Heisenberg network of seven spins with a uniform cavity mode

With Pauli matrices X, Y, Z, and no cut-off on the quanta, whose energy is the unit,
H = h + a†a + gV(a + a†), g = 0.2,
h = 0.5(X₁ + X₂ + X₃ + X₄ + X₅ + X₆ + X₇) + 0.25(X₁X₂ + Y₁Y₂ + Z₁Z₂ + X₁X₆ + Y₁Y₆ + Z₁Z₆ + X₂X₃ + Y₂Y₃ + Z₂Z₃ + X₂X₇ + Y₂Y₇ + Z₂Z₇ + X₃X₄ + Y₃Y₄ + Z₃Z₄ + X₃X₇ + Y₃Y₇ + Z₃Z₇ + X₄X₅ + Y₄Y₅ + Z₄Z₅ + X₅X₆ + Y₅Y₆ + Z₅Z₆),
V = Z₁ + Z₂ + Z₃ + Z₄ + Z₅ + Z₆ + Z₇.
Enclose the lowest energy E.

Bounds are rounded outwards (lower ones down, upper ones up). Gaps come from the printed numbers.

h has the lowest level −3.5246. With |A|² = A†A, dropping |a + gV|² leaves h − 0.04V² ≥ −3.655, where
V² = 7 + 2(Z₁Z₂ + Z₁Z₃ + Z₁Z₄ + Z₁Z₅ + Z₁Z₆ + Z₁Z₇ + Z₂Z₃ + Z₂Z₄ + Z₂Z₅ + Z₂Z₆ + Z₂Z₇ + Z₃Z₄ + Z₃Z₅ + Z₃Z₆ + Z₃Z₇ + Z₄Z₅ + Z₄Z₆ + Z₄Z₇ + Z₅Z₆ + Z₅Z₇ + Z₆Z₇).
The bound ignores the commutators
C = [h, V] = −i(Y₁ + Y₂ + Y₃ + Y₄ + Y₅ + Y₆ + Y₇),
D = [V, C] = −2(X₁ + X₂ + X₃ + X₄ + X₅ + X₆ + X₇),
C†C = 7 + 2(Y₁Y₂ + Y₁Y₃ + Y₁Y₄ + Y₁Y₅ + Y₁Y₆ + Y₁Y₇ + Y₂Y₃ + Y₂Y₄ + Y₂Y₅ + Y₂Y₆ + Y₂Y₇ + Y₃Y₄ + Y₃Y₅ + Y₃Y₆ + Y₃Y₇ + Y₄Y₅ + Y₄Y₆ + Y₄Y₇ + Y₅Y₆ + Y₅Y₇ + Y₆Y₇).

Eigenstates have ⟨[H, Va]⟩ = ⟨(C − V)a − gV²⟩ = 0. Adding cg times this and its adjoint turns the square into |a + g(1 − c)V − gcC|², and leaves h − g²[(1 + c²)V² − c(1 − c)D + c²C†C]. Its lowest level, a lower bound on E for any c, is at least −3.631 at c = 0.15, −3.627 at 0.2, −3.626 at 0.25, −3.627 at 0.3 and −3.637 at 0.4 (near the best of eleven values tried, 50 ms in all). For c = 0.25 the operator is
h − 0.0425V² + 0.0075D − 0.0025C†C = −0.315 + 0.485(X₁ + X₂ + X₃ + X₄ + X₅ + X₆ + X₇) + 0.25(X₁X₂ + X₁X₆ + X₂X₃ + X₂X₇ + X₃X₄ + X₃X₇ + X₄X₅ + X₅X₆) + 0.245(Y₁Y₂ + Y₁Y₆ + Y₂Y₃ + Y₂Y₇ + Y₃Y₄ + Y₃Y₇ + Y₄Y₅ + Y₅Y₆) + 0.165(Z₁Z₂ + Z₁Z₆ + Z₂Z₃ + Z₂Z₇ + Z₃Z₄ + Z₃Z₇ + Z₄Z₅ + Z₅Z₆) − 0.005(Y₁Y₃ + Y₁Y₄ + Y₁Y₅ + Y₁Y₇ + Y₂Y₄ + Y₂Y₅ + Y₂Y₆ + Y₃Y₅ + Y₃Y₆ + Y₄Y₆ + Y₄Y₇ + Y₅Y₇ + Y₆Y₇) − 0.085(Z₁Z₃ + Z₁Z₄ + Z₁Z₅ + Z₁Z₇ + Z₂Z₄ + Z₂Z₅ + Z₂Z₆ + Z₃Z₅ + Z₃Z₆ + Z₄Z₆ + Z₄Z₇ + Z₅Z₇ + Z₆Z₇).

The adiabatic bound works with the coordinate q = (a + a†)/2 instead. The zero-point energy of an oscillator of frequency κ gives a†a ≥ (1 − κ²)q² − (1 − κ)/2, and what is left can be minimized at each q. The lowest level of h + 0.4qV is concave in q, so it lies above its chords, and its slope is at most 2.8 in size. At q = 0, ±0.2, …, ±1.6 it is at least −3.525, −3.544, −3.6, −3.689, −3.806, −3.946, −4.104, −4.277, −4.462. With κ = 0.65 the worst piece is −3.525 − 0.095q + 0.5775q² − 0.175, at q ≈ 0.082, so E ≥ −3.704. A finer and wider grid gives −3.657 at κ = 0.75, and a coherent state at q = 0 gives E ≤ −3.524.

Ritz gives −3.5851 with 1 quantum, −3.59161 with 2 and −3.5922662 with 4. From below, E ≥ x if every 128×128 pivot Fₙ = h + n − x − (n + 1)g²VFₙ₊₁⁻¹V is positive, where a completed square shows Fₙ ≥ n/2 for large n. With that and Ritz at 19 quanta, E is in [−3.5922691, −3.5922690] (0.4 s). Relative to the shift from h's level (≈ 0.0677) the gaps are 93% (square), 50% (commutator) and 96% (adiabatic).

uncertified means | h | V² | D | C†C
lowest level at c = 0 | −3.51 | 3.54 | 5.96 | 2.51
at c = 0.25 | −3.51 | 3.56 | 5.95 | 2.49
Ritz state, with ⟨a†a⟩ ≈ 0.044 | −3.48 | 3.44 | 5.83 | 2.88

As g varies, with the lower bounds on the left:
g | square | commutator (c) | adiabatic (κ) | E | coherent state
0.05 | −3.533 | −3.531 (0.25) | −3.533 (0.985) | [−3.529, −3.528] | −3.524
0.1 | −3.556 | −3.548 (0.25) | −3.556 (0.94) | [−3.541, −3.540] | −3.524
0.15 | −3.596 | −3.579 (0.25) | −3.600 (0.85) | [−3.561, −3.560] | −3.524
0.2 | −3.655 | −3.626 (0.25) | −3.657 (0.75) | [−3.593, −3.592] | −3.524
0.3 | −3.852 | −3.791 (0.25) | −3.898 (0.3) | [−3.709, −3.708] | −3.528
0.4 | −6.299 | −6.289 (0.03) | −6.725 (0.05) | [−6.242, −6.241] | −6.229